Bosons in a Landau level at ν = 4 with V₀, V₂ and V₄ repulsion: bounds in the thermodynamic limit

Bosons are restricted to a Landau level of the infinite plane, at filling ν = 4. Pairs of relative angular momentum m have the energies V₀ = 1, V₂ = 0.4 and V₄ = 0.1, and the others none. The magnetic length is 1. Bound e, the least energy per particle of a translation-invariant state.

Bounds are rounded outwards (lower ones down, upper ones up). Gaps come from the printed numbers.

Uncorrelated bosons have e₀ = 2ν Σ V_m = 12. A condensate with one vortex per cell has e = ν Σ_G u(G) over the reciprocal lattice, with u = Σ V_m L_m(G²) exp(−G²/2) = (3/2 − (6/5) G² + (1/2) G⁴ − (1/15) G⁶ + (1/240) G⁸) exp(−G²/2). Averaged over translations, these bound e from above. Each u is taken at the unrounded G, and r collects the further shells and the rounding.
Triangular, G ≈ 0, 2.69, 4.67, 5.39: 4·[1.5 + 6·0.138 + 6·0.00864 + 6·0.000855 + r] ≤ 9.544, with r ≈ 0.0009.
Square, G ≈ 0, 2.51, 3.54, 5.01: 4·[1.5 + 4·0.158 + 4·0.0691 + 4·0.00311 + r] ≤ 9.695, with r ≈ 0.0029.
Centred rectangular of aspect 5.5 (the best of 32 further shapes), G ≈ 0, 1.51, 3.02, 4.22: 4·[1.5 + 2·0.219 + 2·0.109 + 4·0.0244 + r] ≤ 9.229, with r ≈ 0.0535.

The pair projector on m has the Fourier transform 4π L_m(q²) exp(−q²/2), with Laguerre's L_m. A positive-definite interaction costs at least its Hartree energy less its self-energy, which for that projector is ν − (−1)^m per particle. Pairs with odd m don't occur, so their energies can be changed freely, and the others can be lowered. So use any pair energies w_m with w_m ≤ V_m for even m and P(x) = Σ w_m L_m(x) ≥ 0 for x = q² ≥ 0. Then e ≥ 3 Σ_even w_m + 5 Σ_odd w_m.
With w₀, …, w₃ = 1, 0.4, 0.4, 0, Σ w_m L_m(x) = 1.8 − 1.2 x + 0.4 x²/2!. An exact root count shows P ≥ 0, with a local minimum of 0 at q ≈ 1.73. So e ≥ 3·1.4 + 5·0.4 ≥ 6.200.
With w₀, …, w₇ = 1, 0.549, 0.4, 0.229, 0.1, 0.025, 0, −0.004, Σ w_m L_m(x) = 2.299 − 2.533 x + 1.853 x²/2! − 0.739 x³/3! + 0.085 x⁴/4! + 0.059 x⁵/5! − 0.028 x⁶/6! + 0.004 x⁷/7!. An exact root count shows P ≥ 0, with local minima of 0.00098 at q ≈ 1.52, 0.082 at q ≈ 3.15 and 2.6 at q ≈ 4.30. So e ≥ 3·1.5 + 5·0.799 ≥ 8.495.

The table gives the best such bound, with w_m to six places, as more m are used, so its rows are separate certificates that can beat the more coarsely rounded working above. It also describes the dual optimum (uncertified): the rings where P = 0, which carry all its structure factor, and its pairs per particle in each channel, which would be 8 without correlations.
m ≤ | e ≥ | gap | first rings, q | pairs, m = 0, 2, … | time
1 | 3.000 | 225% | – | 3.00 | 80 ms
3 | 6.200 | 109% | 1.73 | 5.50, 1.76 | 0.3 s
5 | 8.223 | 36% | 1.53, 3.15 | 6.06, 3.83, 6.35 | 0.1 s
7 | 8.514 | 26% | 1.52, 3.18, 4.52 | 6.40, 2.37, 11.6, 17.6 | 0.2 s
9 | 8.521 | 26% | 1.51, 3.24, 4.45 | 6.51, 1.99, 12.2, 16.3 | 0.2 s
13 | 8.526 | 25% | 1.52, 3.14, 4.34 | 6.38, 2.41, 11.8, 16.4 | 0.3 s
21 | 8.526 | 25% | 1.52, 3.14, 4.32 | 6.40, 2.37, 11.8, 16.4 | 0.4 s
33 | 8.527 | 25% | 1.52, 3.13, 4.27 | 6.37, 2.44, 11.8, 16.3 | 0.4 s
So 8.527 ≤ e ≤ 9.229, with the lower bound from the row m ≤ 33, whose own certificate isn't printed. Gaps are shares of e₀ − 9.229 = 2.771, and include the trial state's error.

Other fillings, with m ≤ 21:
ν | e ≥ | e ≤ | best state tried
2/3 | 0.861 | 1.539 | centred rectangular of aspect 5.5
3/2 | 2.765 | 3.461 | centred rectangular of aspect 5.5
3 | 6.221 | 6.922 | centred rectangular of aspect 5.5
6 | 13.136 | 13.843 | centred rectangular of aspect 5.5
20 | 45.407 | 46.143 | centred rectangular of aspect 5.5